Bounds on ground-state correlations in the spinless t–V model on a chain with triangles, four-rings and four sites per cell at n = 1/2

Spinless fermions move on an infinite one-dimensional lattice with sites A, B, C and D in each cell. Each cell's bonds, with the far end's cell offset in brackets, are of five types:
  α: A–C, C–A(1)
  β: A–D
  γ: B–C, C–B(1)
  δ: B–D
  ζ: B–B(1)
Coordination numbers are 3 for A, 5 for B, 4 for C, and 2 for D.

  H = Σ_bonds [−t T_ij + V q_i q_j],

with T_ij = c†_i c_j + h.c. and q_i = n_i − ½. Here t = 1 and V = 2. There are n = 1/2 fermions per site, or 2 per cell, and e is the ground-state energy per site. What can be proved about ⟨q(B0) q(B1)⟩ and ⟨q(B0)⟩ and about other local means, in any ground state averaged over the translations and point symmetries of H? Sites are named by position, so B1 is site B of cell 1.

Bounds and proved ranges are rounded outwards (lower ends down, upper ends up). Percentages and ratios come from the printed numbers.

The state's expectation values (moments) have the given density, and obey four more kinds of constraint. Minimizing and maximizing a mean over all symmetric moments that do so is a semidefinite program, whose dual certifies the range.

Positivity: ⟨O†O⟩ ≥ 0 for every O on one bond, and for all linear combinations of the following. Operators are taken from windows: those of radius 0 to 3, counted in bonds, around the site A0 hold 1, 4, 9 and 15 sites. The largest supplies c_i. That of radius 2 supplies n_i; c†_i c_j; c_i c_j; q_i c_j. Here a pair i, j is a bond. Adjoints are included. Positivity is also imposed for all O on the sites B0 C0 A1 B1 C1 D1. These involve 602 moments and give e ≥ −1.0488.

Energy: a ground state lies below every trial state. Uncorrelated sites, filled at random, have energy 0. A Hartree–Fock state with about equal densities on equivalent sites gives e ≤ −0.9860. Matrix-product states of bond dimension 16 and 40 give e ≤ −0.9896 and −0.9897. So the moments' energy is held below −0.9897.

Stationarity: ⟨[H, O]⟩ = 0 for every number-conserving O. A search among O of low degree gave 24 independent equations with no new moments, raising the bound to −1.0450. Of four simple examples, the three most violated without stationarity follow.
O = c†_i c_j − h.c., with i = C1, j = B1, gives after merging equivalent terms
  −2⟨q(B1)⟩ + 2⟨q(C1)⟩ − ⟨T(A1,B1)⟩ + ⟨T(B1,C1)⟩ + ⟨T(C1,D1)⟩ − ⟨T(B1,A2)⟩ − ⟨T(B1,B2)⟩ + ⟨T(B0,C1)⟩ + ⟨T(C0,C1)⟩ + 2⟨q(A1) T(B1,C1)⟩ − 2⟨q(D1) T(B1,C1)⟩ + 2⟨q(A2) T(B1,C1)⟩ − 2⟨q(B0) T(B1,C1)⟩ − 2⟨q(C0) T(B1,C1)⟩ = 0.
From the best trial state's unrounded means these terms are about −0.51650, −0.77536, 0.23596, 0.23730, 0.14905, 0.00360, −0.16695, −0.03465, 0.08398, 0.28372, 0.24714, 0.18308, −0.13880 and 0.20844, with sum 0.00001. Without stationarity, the moments found at the lowest and highest ⟨q(B0) q(B1)⟩ make it −0.07 and 0.19.
O = c†_i c_j − h.c., with i = D0, j = B0, gives after merging equivalent terms
  −2⟨q(B0)⟩ + 2⟨q(D0)⟩ − ⟨T(A0,B0)⟩ + 2⟨T(C0,D0)⟩ + 2⟨T(D0,B1)⟩ + 2⟨q(A0) T(B0,D0)⟩ − 4⟨q(C0) T(B0,D0)⟩ − 4⟨q(B1) T(B0,D0)⟩ = 0.
From the best trial state's unrounded means these terms are about −0.51650, −0.55082, 0.23596, 0.29810, −0.28352, 0.57388, 1.06596 and −0.82308, with sum −0.00002. Without stationarity, the moments found at the lowest and highest ⟨q(B0) q(B1)⟩ make it 0.05 and 0.11.
O = c†_i c_j − h.c., with i = C1, j = A1, gives after merging equivalent terms
  −2⟨q(A1)⟩ + 2⟨q(C1)⟩ − ⟨T(A1,B1)⟩ + ⟨T(C1,D1)⟩ − ⟨T(A1,A2)⟩ − ⟨T(A1,B2)⟩ + ⟨T(C0,C1)⟩ + 2⟨q(B1) T(A1,C1)⟩ − 2⟨q(D1) T(A1,C1)⟩ + 2⟨q(A1) T(C1,A2)⟩ + 2⟨q(B2) T(A1,C1)⟩ − 2⟨q(C0) T(A1,C1)⟩ = 0.
From the best trial state's unrounded means these terms are about −0.81, −0.78, 0.24, 0.15, 0.06, 0.004, 0.08, 0.19, 0.18, 0.27, 0.15 and 0.27, which cancel to two decimals. Without stationarity, the moments found at the lowest and highest ⟨q(B0) q(B1)⟩ make it 0.01 and 0.02.

Stability: the state is a ground state of H − μN for some chemical potential μ, so ⟨O†[H − μN, O]⟩ ≥ 0. This is imposed for linear combinations of one-site operators from the window of radius 2. Since μ is unknown, they have to conserve N. For Hermitian O it is the sum rule ⟨[O, [H, O]]⟩ ≥ 0:
  O = q(B0) gives 2⟨T(B0,C0)⟩ + ⟨T(B0,D0)⟩ + 2⟨T(B0,B1)⟩ ≥ 0.

The table has the proved ranges as constraints are added, and then as some are weakened again.
constraints | ⟨q(B0) q(B1)⟩ | ⟨q(B0)⟩ | seconds
single bonds and energy | −0.250 to 0.250 | −0.499 to 0.499 | 0.1
positivity and energy | −0.193 to 0.161 | −0.368 to 0.351 | 2
+ stationarity | −0.188 to 0.126 | −0.321 to 0.300 | 2
+ stability | −0.188 to 0.126 | −0.321 to 0.300 | 2
no energy ceiling | −0.250 to 0.250 | −0.454 to 0.466 | 2
no energy ceiling and no stability | −0.250 to 0.250 | −0.475 to 0.478 | 2
For ⟨q(B0) q(B1)⟩, stationarity narrows the range by 11%. With no ceiling it is 1.6 times as wide. For ⟨q(B0)⟩, stationarity narrows the range by 14%. With no ceiling it is 1.5 times as wide.

With all constraints, the proved ranges are these, beside uncertified values.
mean | bonds apart | proved range | best trial state | mean field
⟨q(B0)⟩ | 0 | −0.321 to 0.300 | 0.258 | −0.314
⟨q(C0)⟩ | 0 | −0.402 to 0.394 | −0.388 | 0.382
⟨q(D0)⟩ | 0 | −0.330 to 0.367 | −0.275 | 0.350
⟨q(A0)⟩ | 0 | −0.423 to 0.415 | 0.405 | −0.419
⟨T(A0,C0)⟩ | 1 | 0.083 to 0.601 | 0.319 | 0.240
⟨T(B0,D0)⟩ | 1 | −0.100 to 0.867 | 0.653 | 0.556
⟨T(B0,B1)⟩ | 1 | 0.020 to 0.597 | 0.167 | 0.130
⟨T(A0,D0)⟩ | 1 | −0.114 to 0.845 | 0.252 | 0.331
⟨T(B0,C0)⟩ | 1 | 0.019 to 0.513 | 0.237 | 0.317
⟨T(D0,B1)⟩ | 2 | −0.308 to 0.249 | −0.142 | 0.041
⟨q(B0) q(B1)⟩ | 1 | −0.188 to 0.126 | 0.046 | 0.095
⟨q(A0) q(C0)⟩ | 1 | −0.206 to −0.067 | −0.184 | −0.175
⟨q(B0) q(C0)⟩ | 1 | −0.171 to −0.008 | −0.121 | −0.145
⟨q(A0) q(D0)⟩ | 1 | −0.240 to −0.031 | −0.137 | −0.174
⟨q(B0) q(D0)⟩ | 1 | −0.239 to −0.023 | −0.185 | −0.187
⟨q(D0) q(B1)⟩ | 2 | −0.157 to 0.176 | −0.064 | −0.111

The ranges exclude none of the mean-field values. The energy itself is known to 5.6% of the 0.9897 gained over the uncorrelated sites: −1.0450 ≤ e ≤ −0.9897.